Which orbitals give the best lower bound from a few operators: 4 electrons in 4 orbitals of glycolonitrile with its C3–N bond stretched to 2.40 Å

Glycolonitrile (C₂H₃NO, SMILES OCC#N, with its heavy atoms numbered from the left), with its C3–N bond stretched from 1.14 to 2.40 Å. We keep 4 electrons in 4 localized RHF/6-31G orbitals, and freeze the other 26. Filled in the mean field: 1 = sp(C3), 2 = π(C3–N). Empty: 3 = π*(C3–N), 4 = p(N).

Let a_p and b_p remove an up and a down electron from orbital p, and E_pq = a_p†a_q + b_p†b_q. Then H = Σ h_pq E_pq + ½ Σ (pq|rs) (E_pq E_rs − δ_qr E_ps) is defined by these rounded integrals, with h_pq = h_qp and (pq|rs) = (qp|rs) = (rs|pq). Any others are set to zero. That can drop small repulsion integrals, apart from their mean field, which we add to h. With that and the rounding, this H is only a model of the active space. Energies are in millihartree.
h11 = −1936, h22 = −1388, h33 = −1409, h44 = −1251, h12 = 18, h13 = 8, h14 = −67, h23 = −192, h24 = −5, h34 = −3
(11|11) = 629, (11|22) = 376, (11|33) = 419, (11|44) = 301, (22|22) = 388, (22|33) = 410, (22|44) = 421, (33|33) = 445, (33|44) = 430, (44|44) = 713
(12|12) = 42, (13|13) = 50, (14|14) = 31, (23|23) = 195, (24|24) = 18, (34|34) = 19
(11|14) = 73, (11|23) = 134, (11|24) = 2, (22|12) = −4, (22|13) = −4, (22|14) = −2, (22|23) = −32, (22|34) = −2, (33|12) = −3, (33|13) = −4, (33|14) = 8, (33|23) = −9, (33|34) = −2, (44|12) = −2, (44|13) = −3, (44|14) = −69, (44|23) = −186, (44|34) = −2
(12|13) = 44, (12|24) = 2, (12|34) = 13, (13|24) = 9, (13|34) = 9, (14|23) = 63, (24|34) = −15

E₀ is the lowest energy of this finite-basis H for 4 electrons with total spin 0. ⟨H⟩ is linear in the moments γ_pq = ⟨E_pq⟩ and Γ(pq|rs) = ⟨E_pq E_rs⟩ − δ_qr γ_ps, the spin-free one- and two-electron reduced density matrices (RDMs). As H is real, we can take the state to be real, with γ_pq = γ_qp and Γ(pq|rs) = Γ(rs|pq) = Γ(qp|sr). Minimizing ⟨H⟩ over all values of the moments that meet a chosen set of necessary conditions is a semidefinite program, and gives a lower bound (the variational 2-RDM method, or bootstrap).

Our operators are the excitations E_pq, the triplet excitations M_pq = √6 b_p†a_q, the singlet pairs S_pq = b_q a_p + b_p a_q, the triplet pairs T_pq = √6 a_q a_p, the hole pairs S† and T†, and c_p = √2 a_p and c†. The square roots only clear fractions. Averaging a state over all directions of its spin leaves γ and Γ unchanged, so we always do so, for trial states too. Then γ and Γ determine the averages of our operators' products. Normal ordering gives
⟨E_pq†E_rs⟩ = δ_pr γ_qs + Γ(qp|rs)
⟨M_pq†M_rs⟩ = 3δ_pr γ_qs − Γ(qp|rs) − 2Γ(qs|rp)
⟨S_pq†S_rs⟩ = Γ(pr|qs) + Γ(ps|qr)

The N-representability conditions that we impose are:
- Sum rules, two for the number of electrons and one for the total spin: Σ γ_pp = 4, Σ_r Γ(pq|rr) = 3γ_pq and Σ_r Γ(pr|rq) = 0.
- Box bounds: 0 ≤ γ_pp ≤ 2, 0 ≤ Γ(pp|qq) ≤ 4, and any other γ is within ±1 and Γ within ±2.
- ⟨A†A⟩ ≥ 0 for each single operator A above.
- The square O†O has ⟨O†O⟩ ≥ 0 for every real combination O of the operators in a chosen basis, so that their moment matrix ⟨A†B⟩ is positive semidefinite. It has a block for each type of operator, and the constant 1 counts as type E. Complete blocks give the P (S, T), Q (S†, T†) and G (E, M) conditions.

This H is small enough to diagonalize, so we do that first. To make a trial state, we take the main kets of the exact lowest state, and optimize and round their amplitudes. This trial state, which we don't normalize, gives an upper bound. In its kets, pq creates the singlet pair a_p†b_q† + a_q†b_p†, and pp creates a_p†b_p†.
ψ = 100|11 22⟩ − 62|11 33⟩ − 7|14 22⟩ − 7|14 23⟩ + 5|11 23⟩ − 4|11 24⟩ − 4|11 34⟩ − 4|13 24⟩ − 3|22 33⟩ + 2|12 33⟩ − 2|22 44⟩ + 2|33 44⟩
Its energy is U ≈ −4345.660, and its correlation energy, counted from its first ket, is 135. The orbitals hold 1.98, 1.44, 0.56 and 0.02 electrons. By the gap we mean U minus the lower bound, and by a gain or loss a rise or fall of the lower bound. We also solve with complete blocks beforehand, and use that bound and E₀ to judge our progress and decide when to stop.

We start with these operators in the basis:
Complete blocks: S†, T†
The bound is then −4670.

A complete block is the same condition in any orbitals, but a few operators are not, and nor are the box bounds. We add up to 16 operators in these orbitals, and then start again in atom-centred orbitals that span the same space. To set that budget, we made a first run in each set of orbitals, not shown here. Each could go past 16 operators while its gap was still large, but had to stop once it had 28 or more. They added 16 and 16 respectively. We took the smallest number, but at least 16. At each step we look for single operators or small groups that would rule out the current minimizer, and shortlist them, mainly by cheap estimates that use ψ. We try each candidate by solving again, and keep the one that raises the bound most per operator. Those that we show or work through are picked afterwards: the winner, and a sample that favours large gains and violations. Choices are made before rounding, and ties or very near ties are broken arbitrarily. Gains, losses and computed bounds follow from the rounded gaps, so a very small gain or loss shows as zero. Moments, matrix entries, weights and other diagnostics are each rounded from unrounded values, so they can disagree in the last digits, or show as zero when small. Numbers are computed in floating point unless they are called proved. Proved bounds are rounded outwards, and the windows between them come from the printed numbers, as do percentages. By the minimizer we mean the optimal moments, taken near their analytic centre if they aren't unique.

The dual solution is a certificate: it writes ⟨H⟩ as the bound plus nonnegative terms, such as weighted squares. A term's slack is its value in ψ, so the slacks add up to the gap and show where the bound, or ψ, falls short. In a tight certificate, an operator's square can therefore have a large weight only if the operator nearly annihilates ψ. A certificate's split into squares isn't unique, so squares that we quote in different places can come from different splits.

Step 1. The gap is 324. We try 22 candidates, and show 11.
Terms with most slack, taking at most one from each block: the square of S24† − 0.76 S34† − 0.43 S14† + 0.36 S44† + … with weight 66 has 126; the square of T12† + 0.96 T13† − 0.21 T34† − 0.15 T24† + … with weight 135 has 49.
(a) The minimizer has Γ(23|33) = −0.60 (−0.04 in ψ; coefficient −18 in ⟨H⟩, counting every term with this moment), Γ(22|33) = 0.04, Γ(23|32) = −0.04 and Γ(33|33) = 0.48. For O = S23 + 0.7 S33,
⟨O†O⟩ = [Γ(22|33) + Γ(23|32)] + 0.98Γ(33|33) + 2.8Γ(23|33) = 0.00 + 0.47 − 1.68 = −1.21, against 0.43 in ψ.
Adding S23 and S33 gains 38.
(b) The minimizer has Γ(34|34) = −1.02 (0.00 in ψ; coefficient 19 in ⟨H⟩), Γ(33|44) = 0.48 (0.01 in ψ), γ33 = 0.50, γ44 = 0.64 and Γ(34|43) = −0.32. For O = M43 − 0.9 M34,
⟨O†O⟩ = [3γ33 − 2Γ(33|44) − Γ(34|43)] + 0.81[3γ44 − 2Γ(33|44) − Γ(34|43)] + 5.4Γ(34|34) = 0.86 + 1.04 − 5.51 = −3.61, against 1.7 in ψ.
Adding M34 and M43 gains 12.
(c) The minimizer has Γ(24|34) = 0.31 (0.00 in ψ; coefficient −30 in ⟨H⟩) and Γ(44|44) = 0. For O = S23 − S44,
⟨O†O⟩ = [Γ(22|33) + Γ(23|32)] + 2Γ(44|44) − 4Γ(24|34) = 0.00 + 0.00 − 1.24 = −1.24, against 0.03 in ψ.
Adding S23 and S44 gains 15.
Gains from other candidates: E34 and E43 → 12; M14 and M33 → 7; M24, M33 and M34 → 16; M32, M34 and M43 → 14; S22 and S44 → 14; S24, S33 and S44 → 20; S24 and S34 → 26; S33 and S44 → 18.
We keep S23 and S33. To see why S23 and S33 go together, note that S23|11 23⟩ = S33|11 33⟩. These kets have amplitudes 5 and −62 in ψ, so they cancel in S23 + 0.081 S33. Its square averages to 0.016 in ψ, against 0.023 for S23 alone. The new certificate has S33 in the square of S23 + 0.2 S33, with weight 143.

Step 2. The gap is 286.4. We try 22 candidates, and show 4.
Slack in each block or other part of the certificate, leaving out any that rounds to zero: S 4, S† 175, T† 107.
The off-diagonal moments that lower the minimizer's energy most, relative to ψ, are Γ(23|44) = 0.67 (0.01 in ψ; coefficient −372 in ⟨H⟩), Γ(11|23) = −0.80 (0.07 in ψ; coefficient 268 in ⟨H⟩) and Γ(14|23) = −0.75 (−0.14 in ψ; coefficient 126 in ⟨H⟩).
Gains from some candidates: E13, E34 and E43 → 9.3; S22 → 13.9; S34 → 2.7; S44 → 10.5.
A larger group can help where its members can't. So when progress is slow, we may also add many of a block's operators at once, and repeatedly drop those that the certificate needs least. Of the groups along the way that are small enough for one step (never over 14) and keep over 15% of the gain that the pruning starts with, we take the one that gains most per operator. Blocks that are hardly violated or lack fewer than four operators are left out. A dash means that the operators added gain too little to be worth pruning, or that pruning left no such group.
block | lowest eigenvalue if complete | missing operators | gain from all | group left by pruning | its gain | per operator
E | −3.1 | 17 | 275.8 | E14, E23, E32, E44 | 240.3 | 60.1
M | −4.6 | 16 | 40.3 | M12, M14, M34, M42, M43, M44 | 36.4 | 6.1
S | −2.1 | 8 | 38.8 | S22, S24, S34, S44 | 33.5 | 8.4
We keep E14, E23, E32 and E44.

Step 3. The gap is 46.1. We try 27 candidates, and show 9.
Slack by part: single operators 0.3, E 2.3, S 7.9, S† 29.5, T† 6.1.
Terms with most slack: the square of S23† − 0.85 S11† − 0.77 S44† − 0.69 S33† + … with weight 9.3 has 25; the square of S23 + 0.78 S33 with weight 14 has 8.
(a) The minimizer has Γ(13|43) = −0.43 (0.00 in ψ; coefficient 18 in ⟨H⟩), γ33 = 0.46, γ44 = 0.29, Γ(11|33) = 0.78, Γ(13|31) = −0.42, Γ(33|44) = 0.08 and Γ(34|43) = −0.08. For O = M13 − 0.8 M34,
⟨O†O⟩ = [3γ33 − 2Γ(11|33) − Γ(13|31)] + 0.64[3γ44 − 2Γ(33|44) − Γ(34|43)] + 4.8Γ(13|43) = 0.24 + 0.51 − 2.06 = −1.31, against 0.07 in ψ.
Adding M13 and M34 gains 2.9.
(b) The minimizer has Γ(34|34) = −1.28 (0.00 in ψ; coefficient 19 in ⟨H⟩). For O = M34 − 0.9 M43,
⟨O†O⟩ = [3γ44 − 2Γ(33|44) − Γ(34|43)] + 0.81[3γ33 − 2Γ(33|44) − Γ(34|43)] + 5.4Γ(34|34) = 0.79 + 1.05 − 6.91 = −5.07, against 1.4 in ψ.
Adding M34 and M43 gains 5.4.
(c) The minimizer has Γ(33|33) = 0.32 and Γ(44|44) = 0.22. For O = S33 + S44,
⟨O†O⟩ = 2Γ(33|33) + 2Γ(44|44) + 4Γ(34|34) = 0.64 + 0.44 − 5.12 = −4.04, against 1.1 in ψ.
Adding S44 gains 15.2.
Gains from other candidates: E24 → 0.6; E24 and E43 → 4.9; E33 → 6.3; S14 → 2.5; S22 → 2.0; S24 → 0.6.
We keep S44, which takes a singlet pair from p(N). Since S44 takes an electron from the nearly empty p(N), it nearly annihilates ψ, and its square averages to only 0.0022 there. The new certificate has S44 in the square of S44 − 0.74 S23 + 0.36 S33, with weight 6.7, and its cross terms with S44 supply 10 of the coefficient 19 of Γ(34|34) in ⟨H⟩.

Step 4. The gap is 30.9. We try 25 candidates, and show 10.
Terms with most slack: the square of S11† + 0.69 S22† + 0.43 S44† − 0.42 S23† + … with weight 16 has 10; the square of S33 + 0.87 S23 + 0.4 S44 with weight 7.3 has 7; the square of T13† + 0.88 T24† + 0.56 T23† − 0.41 T14† + … with weight 3.8 has 3.4.
(a) The minimizer has Γ(23|44) = 0.25 (0.01 in ψ; coefficient −372 in ⟨H⟩) and Γ(23|33) = −0.21 (−0.04 in ψ; coefficient −18 in ⟨H⟩). For A = E23, B = E32, C = E33 and D = E44,
⟨A†A⟩ = γ33 + Γ(23|32) = 0.62
⟨A†B⟩ = Γ(23|23) = −0.69, ⟨B†B⟩ = γ22 + Γ(23|32) = 1.45
⟨A†C⟩ = Γ(23|33) = −0.21, ⟨B†C⟩ = γ23 + Γ(23|33) = −0.42, ⟨C†C⟩ = γ33 + Γ(33|33) = 0.76
⟨A†D⟩ = Γ(23|44) = 0.25, ⟨B†D⟩ = Γ(23|44) = 0.25, ⟨C†D⟩ = Γ(33|44) = 0.17, ⟨D†D⟩ = γ44 + Γ(44|44) = 0.63
So O = A + 0.7B + 0.7C − 0.7D has ⟨O†O⟩ = −0.42, against 0.50 in ψ.
Adding E33 gains 9.3.
(b) The minimizer has Γ(34|34) = −0.26 (0.00 in ψ; coefficient 19 in ⟨H⟩), Γ(24|24) = −0.29 (0.00 in ψ; coefficient 18 in ⟨H⟩), Γ(33|33) = 0.29 (0.54 in ψ), Γ(22|22) = 1.21, Γ(23|23) = −0.69 and Γ(44|44) = 0.24. For O = S33 + 0.8 S44 + 0.6 S22,
⟨O†O⟩ = 2Γ(33|33) + 1.28Γ(44|44) + 0.72Γ(22|22) + 3.2Γ(34|34) + 2.4Γ(23|23) + 1.92Γ(24|24) = 0.58 + 0.31 + 0.87 − 0.83 − 1.66 − 0.56 = −1.29, against 0.02 in ψ.
Adding S22 gains 9.1.
Gains from other candidates: E11 → 4.6; E42 → 0.4; M14 and M33 → 2.6; S12 → 1.0; S14 → 2.9; S22 and S24 → 10.3; S22, S24 and S34 → 11.7; S24 → 1.0.
We keep E33, which counts the electrons in π*(C3–N). The new certificate has E33 in the square of E23 − 0.84 E44 + 0.72 E32 + 0.58 E14 + 0.11 E33, with weight 119, and its cross terms with E33 supply 15 of the coefficient 16 of Γ(14|33) in ⟨H⟩.

In tables, O combines the new operators, and perhaps some already in the basis, so that its square has a negative average at the minimizer.

Steps 5 to 12, showing only what we keep:
step | gap | add | O | ⟨O†O⟩ | in ψ | gain
5 | 21.56 | S22 | S44 + 0.8 S33 + 0.6 S22 | −1.4 | 0.05 | 4.89
6 | 16.67 | E41 | E23 − 0.5 E44 + 0.4 E32 + 0.2 E41 | −0.026 | 0.14 | 4.70
7 | 11.97 | S14 | S33 + 0.9 S14 + 0.5 S22 | −0.49 | 0.094 | 2.56
8 | 9.41 | E11 | E14 + 0.9 E23 − 0.9 E44 + 0.8 E32 + 0.2 E11 | −0.13 | 0.16 | 0.51
9 | 8.90 | 1 | E23 + 0.65 E11 + 0.6 E32 + 0.2 E33 − 1.5 | −0.034 | 0.024 | 1.29
10 | 7.61 | E13 | E13 + 0.7 E44 | −0.11 | 0.015 | 0.82
11 | 6.79 | E31 | E13 + 0.4 E23 − 0.4 E44 + 0.3 E32 + 0.06 E31 + 0.05 E33 | −0.0031 | 0.0068 | 0.42
12 | 6.37 | E34 | E34 − 0.9 E23 − 0.4 E32 | −0.50 | 0.075 | 0.34

With 16 operators added, the bound is −4351.69 and the gap is 6.03.

The sum-of-squares certificate for the conditions that we chose, rounded to rational numbers and verified in exact arithmetic, proves E₀ ≥ −4351.70. These are some of its main squares:
weight | operator | slack
128 | E23 − 0.78 E44 + 0.67 E32 + 0.53 E14 + … | 2.4
61 | T13† + 0.39 T12† + 0.18 T24† + 0.07 T34† + … | 0.7
3.9 | S33 + 0.98 S23 + 0.52 S22 + 0.38 S14 | 0.2
Note that E23|11 33⟩ = E32|11 22⟩. These kets have amplitudes −62 and 100 in ψ, so they cancel in E23 + 0.62 E32. Its square averages to 0.038 in ψ, against 0.56 for E23 alone.
Note that T13†|14 23⟩ = −T24†|11 33⟩. These kets have amplitudes −7 and −62 in ψ, so they cancel in T13† + 0.11 T24†. Its square averages to 0.025 in ψ, against 0.043 for T13† alone.
Note that S33|11 33⟩ = S22|11 22⟩. These kets have amplitudes −62 and 100 in ψ, so they cancel in S33 + 0.62 S22. Its square averages to 0.017 in ψ, against 1.1 for S33 alone.

With the trial state, we have proved −4351.70 ≤ E₀ ≤ −4345.65, a window of 6.05, or 4.5% of ψ's correlation energy. Our earlier diagonalization gave E₀ ≈ −4346.09, so the lower bound is off by 5.61 and the upper by 0.44.

Now take atom-centred orbitals. In terms of the first set of orbitals χ, they are:
1 = sp(C3) ≈ 0.98χ1 + 0.21χ4
2 = p(C3) ≈ 0.68χ2 + 0.73χ3
3 = p(N) ≈ 0.73χ2 − 0.68χ3
4 = p′(N) ≈ −0.21χ1 + 0.98χ4
The integrals are rounded afresh, so E₀ may change a little:
h11 = −1934, h22 = −1592, h33 = −1206, h44 = −1252, h12 = 14, h13 = 8, h14 = 78, h23 = −2, h24 = −5, h34 = −6
(11|11) = 661, (11|22) = 547, (11|33) = 253, (11|44) = 273, (22|22) = 569, (22|33) = 218, (22|44) = 226, (33|33) = 648, (33|44) = 620, (44|44) = 736
(12|12) = 93, (14|14) = 3, (23|23) = 3, (34|34) = 35
(11|12) = 2, (11|14) = 2, (11|23) = −13, (11|34) = 3, (22|12) = −6, (22|23) = −15, (22|34) = 2, (33|12) = −5, (33|14) = 15, (33|23) = −17, (33|34) = 2, (44|12) = −4, (44|14) = 19, (44|23) = −16, (44|34) = 2
(12|13) = −2, (12|24) = −2, (12|34) = −4, (14|23) = −2

As before, we first diagonalize H, solve with complete blocks, and make a trial state:
ψ = 100|11 23⟩ − 29|14 23⟩ + 25|11 33⟩ + 20|11 22⟩ − 16|14 22⟩ − 7|11 24⟩ − 6|12 34⟩ + 4|22 44⟩ − 3|14 33⟩ − 3|22 33⟩ + 3|23 44⟩
Its energy is U ≈ −4345.193, and its correlation energy, counted from the determinant of its most occupied natural orbitals, is 137. The orbitals hold 1.86, 1.01, 0.98 and 0.14 electrons, each rounded separately.

With the same starting basis, the bound is −4614.8.

Step 1. The gap is 269.6. We try 22 candidates, and show 11.
(a) The minimizer has Γ(12|43) = 0.94 (0.00 in ψ; coefficient −8 in ⟨H⟩), Γ(22|44) = 1.73 (0.16 in ψ), γ11 = 1.16 (1.86 in ψ), γ22 = 0.99, Γ(11|33) = 1.81, Γ(13|31) = −0.91, Γ(13|42) = 0.84 and Γ(24|42) = −0.72. For O = M42 + 0.9 M31,
⟨O†O⟩ = [3γ22 − 2Γ(22|44) − Γ(24|42)] + 0.81[3γ11 − 2Γ(11|33) − Γ(13|31)] − 1.8[2Γ(12|43) + Γ(13|42)] = 0.23 + 0.62 − 4.90 = −4.05, against 5.0 in ψ.
Adding M31 and M42 gains 10.9. The new minimizer satisfies this square mainly by moving Γ(12|43) from 0.94 to 0.16.
(b) The minimizer has γ33 = 0.93 and γ44 = 0.92. For O = M13 + M24,
⟨O†O⟩ = [3γ33 − 2Γ(11|33) − Γ(13|31)] + [3γ44 − 2Γ(22|44) − Γ(24|42)] − 2[2Γ(12|43) + Γ(13|42)] = 0.08 + 0.02 − 5.44 = −5.34, against 0.30 in ψ.
Adding M13 and M24 gains 12.9.
(c) The minimizer has Γ(22|22) = 0, Γ(22|33) = 0.93, Γ(33|33) = 0.03, Γ(33|44) = 0.02 and Γ(44|44) = 0. For O = E22 − 0.9 E44 − 0.5 E33,
⟨O†O⟩ = [γ22 + Γ(22|22)] + 0.81[γ44 + Γ(44|44)] + 0.25[γ33 + Γ(33|33)] − 1.8Γ(22|44) − Γ(22|33) + 0.9Γ(33|44) = 0.99 + 0.75 + 0.24 − 3.11 − 0.93 + 0.02 = −2.04, against 0.34 in ψ.
Adding E22, E33 and E44 gains 153.0.
Gains from other candidates: E22, E43 and E44 → 55.4; E31, E34 and E42 → 6.3; M13 and M14 → 0.3; M13, M23 and M24 → 13.9; M13 and M34 → 5.9; S33 and S34 → 2.3; S33, S34 and S44 → 12.4; S33 and S44 → 9.6.
We keep E22, E33 and E44. Note that E33|11 23⟩ = E22|11 23⟩. So this ket of ψ is annihilated by E33 − E22. Its square averages to 0.26 in ψ, against 1.0 for E33 alone. The new certificate has E22 in the square of E44 − 0.97 E22 + 0.85 E33, with weight 96.

Step 2. The gap is 116.6. We try 22 candidates, and show 9.
Off the diagonal, the energy is lowered most by γ14 = −0.70 (−0.47 in ψ; coefficient 156 in ⟨H⟩), Γ(34|34) = −0.69 (0.00 in ψ; coefficient 35 in ⟨H⟩), Γ(11|23) = 1.52 (0.82 in ψ; coefficient −26 in ⟨H⟩) and Γ(22|23) = 0.52 (0.23 in ψ; coefficient −30 in ⟨H⟩).
add | O | ⟨O†O⟩ | in ψ | gain
E11 | E33 − 0.6 E11 + 0.4 E44 | −0.13 | 0.16 | 10.7
E14 | E14 + E22 − 0.8 E44 | −0.62 | 0.21 | 36.6
E23 | E22 − 0.6 E23 − 0.6 E33 − 0.6 E44 | −0.49 | 0.37 | 20.3
E24 | E24 − 0.6 E33 + 0.4 E22 | −0.10 | 0.19 | 0.1
E32 | E33 − 0.6 E22 + 0.6 E44 − 0.5 E32 | −0.34 | 0.29 | 11.9
M13, M24 | M13 + 0.9 M24 | −2.7 | 0.27 | 12.6
M13, M24, M43 | M24 + 0.6 M13 + 0.6 M43 | −3.8 | 1.6 | 12.8
M34, M42, M43 | M34 + 0.9 M42 − 0.8 M43 | −6.8 | 2.5 | 20.0
S23, S33, S44 | S44 + 0.8 S33 − 0.6 S23 | −4.2 | 0.32 | 30.8
We keep E14, which moves an electron from p′(N) to sp(C3). The new certificate has E14 in the square of E22 − 0.86 E44 − 0.62 E33 + 0.43 E14, with weight 102.

Step 3. The gap is 80.0. We try 23 candidates, and show 10.
Slack by part: box bounds 1, single operators 1, E 16, S† 34, T† 28.
(a) The minimizer has Γ(22|23) = 0.70 (0.23 in ψ; coefficient −30 in ⟨H⟩), γ23 = 0.87 (0.45 in ψ; coefficient −4 in ⟨H⟩), γ22 = 0.98, γ33 = 0.80, Γ(22|22) = 0 and Γ(23|32) = 0.75. For O = E22 − 0.8 E23,
⟨O†O⟩ = [γ22 + Γ(22|22)] + 0.64[γ33 + Γ(23|32)] − 1.6[γ23 + Γ(22|23)] = 0.98 + 0.99 − 2.51 = −0.54, against 1.2 in ψ.
Adding E23 gains 19.1.
(b) The minimizer has Γ(24|34) = 1.01 (0.00 in ψ; coefficient 0 in ⟨H⟩), γ44 = 0.35, Γ(22|44) = 0.39, Γ(24|42) = 0.16, Γ(33|44) = 0.08 and Γ(34|43) = −0.08. For O = M24 + 0.7 M43,
⟨O†O⟩ = [3γ44 − 2Γ(22|44) − Γ(24|42)] + 0.49[3γ33 − 2Γ(33|44) − Γ(34|43)] − 4.2Γ(24|34) = 0.11 + 1.14 − 4.24 = −2.99, against 1.5 in ψ.
Adding M24 and M43 gains 7.5.
(c) The minimizer has Γ(34|34) = −0.78 (0.00 in ψ; coefficient 35 in ⟨H⟩), Γ(33|33) = 0.06 and Γ(44|44) = 0.01. For O = S33 + S44,
⟨O†O⟩ = 2Γ(33|33) + 2Γ(44|44) + 4Γ(34|34) = 0.12 + 0.02 − 3.12 = −2.98, against 0.11 in ψ.
Adding S33 and S44 gains 23.1.
Gains from other candidates: E24 → 0.4; E34 → 0.4; E43 → 0.4; M24, M42 and M43 → 14.4; M34, M42 and M43 → 21.1; S22, S23 and S44 → 15.1; S23, S33 and S44 → 26.0.
We keep E23, which moves an electron from p(N) to p(C3). The new certificate has E23 in the square of E22 − 0.76 E44 − 0.61 E33 − 0.11 E23 + …, with weight 120, and its cross terms with E23 supply −28 of the coefficient −30 of Γ(22|23) in ⟨H⟩.

Step 4. The gap is 60.9. We try 22 candidates, and show 6.
Terms with most slack: the square of S33† + 0.6 S44† − 0.31 S23† + 0.25 S14† + … with weight 11 has 23; the square of T12† + 0.8 T13† − 0.62 T24† − 0.38 T34† + … with weight 8.7 has 14; the square of E22 − 0.76 E44 − 0.61 E33 + 0.35 E14 + … with weight 120 has 13.
Off the diagonal, the energy is lowered most by γ14 = −0.61 (−0.47 in ψ; coefficient 156 in ⟨H⟩), Γ(34|34) = −0.54 (0.00 in ψ; coefficient 35 in ⟨H⟩) and Γ(11|23) = 1.24 (0.82 in ψ; coefficient −26 in ⟨H⟩).
add | O | ⟨O†O⟩ | in ψ | gain
E24 | E24 + 0.5 E44 − 0.4 E33 | −0.64 | 0.26 | 0.9
E32 | E33 − 0.6 E22 − 0.6 E32 + 0.5 E44 | −0.41 | 0.38 | 23.6
M12, M34 | M12 + M34 | −1.0 | 0.61 | 1.9
M12, M34, M43 | M12 + M34 − 0.8 M43 | −4.6 | 1.4 | 9.9
M13, M24 | M13 + 0.9 M24 | −2.7 | 0.27 | 7.2
S23, S33, S44 | S33 + S44 − 0.6 S23 | −3.8 | 0.25 | 18.8
We keep E32, which moves an electron from p(C3) to p(N). The new certificate has E32 in the square of E22 − 0.9 E44 − 0.75 E33 + 0.19 E32 + …, with weight 114, and its cross terms with E32 supply −32 of the coefficient −34 of Γ(23|33) in ⟨H⟩.

Steps 5 to 13, showing only what we keep:
step | gap | add | O | ⟨O†O⟩ | in ψ | gain
5 | 37.3 | S33, S44 | S33 + S44 | −2.8 | 0.11 | 18.8
6 | 18.46 | 1 | E33 + 0.5 E44 − 0.4 E14 − 0.2 E32 − 1.2 | −0.11 | 0.038 | 2.18
7 | 16.28 | E41 | E44 − 0.7 E22 + 0.5 E33 + 0.2 E23 + 0.2 E41 | −0.042 | 0.056 | 4.65
8 | 11.63 | S23 | S44 − 0.7 S23 | −2.0 | 0.91 | 2.52
9 | 9.11 | S24 | S44 + 0.9 S24 | −1.8 | 0.11 | 0.54
10 | 8.57 | S22 | S22 + 0.9 S33 − 0.6 S23 | −0.38 | 0.057 | 0.42
11 | 8.15 | S14 | S22 + 0.7 S14 + 0.7 S33 − 0.5 S23 | −0.27 | 0.19 | 0.86
12 | 7.29 | S11 | S22 + 0.9 S14 − 0.4 S23 + 0.3 S11 | −0.16 | 0.11 | 0.63
13 | 6.66 | S34 | S34 + 0.9 S44 | −0.39 | 0.030 | 0.31

With 16 operators added, the bound is −4351.54 and the gap is 6.35.

The sum-of-squares certificate for the conditions that we chose, rounded to rational numbers and verified in exact arithmetic, proves E₀ ≥ −4351.54. These are some of its main squares:
weight | operator | slack
158 | E44 + 0.97 E33 − 0.53 E22 − 0.67 + … | 2.6
78 | T12† + 0.33 T24† + 0.07 T34† + … | 0.4
26 | T13† − 0.22 T24† + 0.16 T34† − 0.06 T23† | 0.7

With the trial state, we have proved −4351.54 ≤ E₀ ≤ −4345.19, a window of 6.35, or 4.6% of ψ's correlation energy. Our earlier diagonalization gave E₀ ≈ −4345.62, so the lower bound is off by 5.92 and the upper by 0.43.

Each set of orbitals has its own trial state, and complete blocks would leave them gaps of 4.00 and 3.98. So to compare them, we give how far each gap is above that:
operators added, at most | localized orbitals | atom-centred orbitals
0 | 320 | 265.6
3 | 282.4 | 112.6
6 | 42.1 | 33.3
10 | 7.97 | 7.65
13 | 3.61 | 4.17
16 | 2.03 | 2.37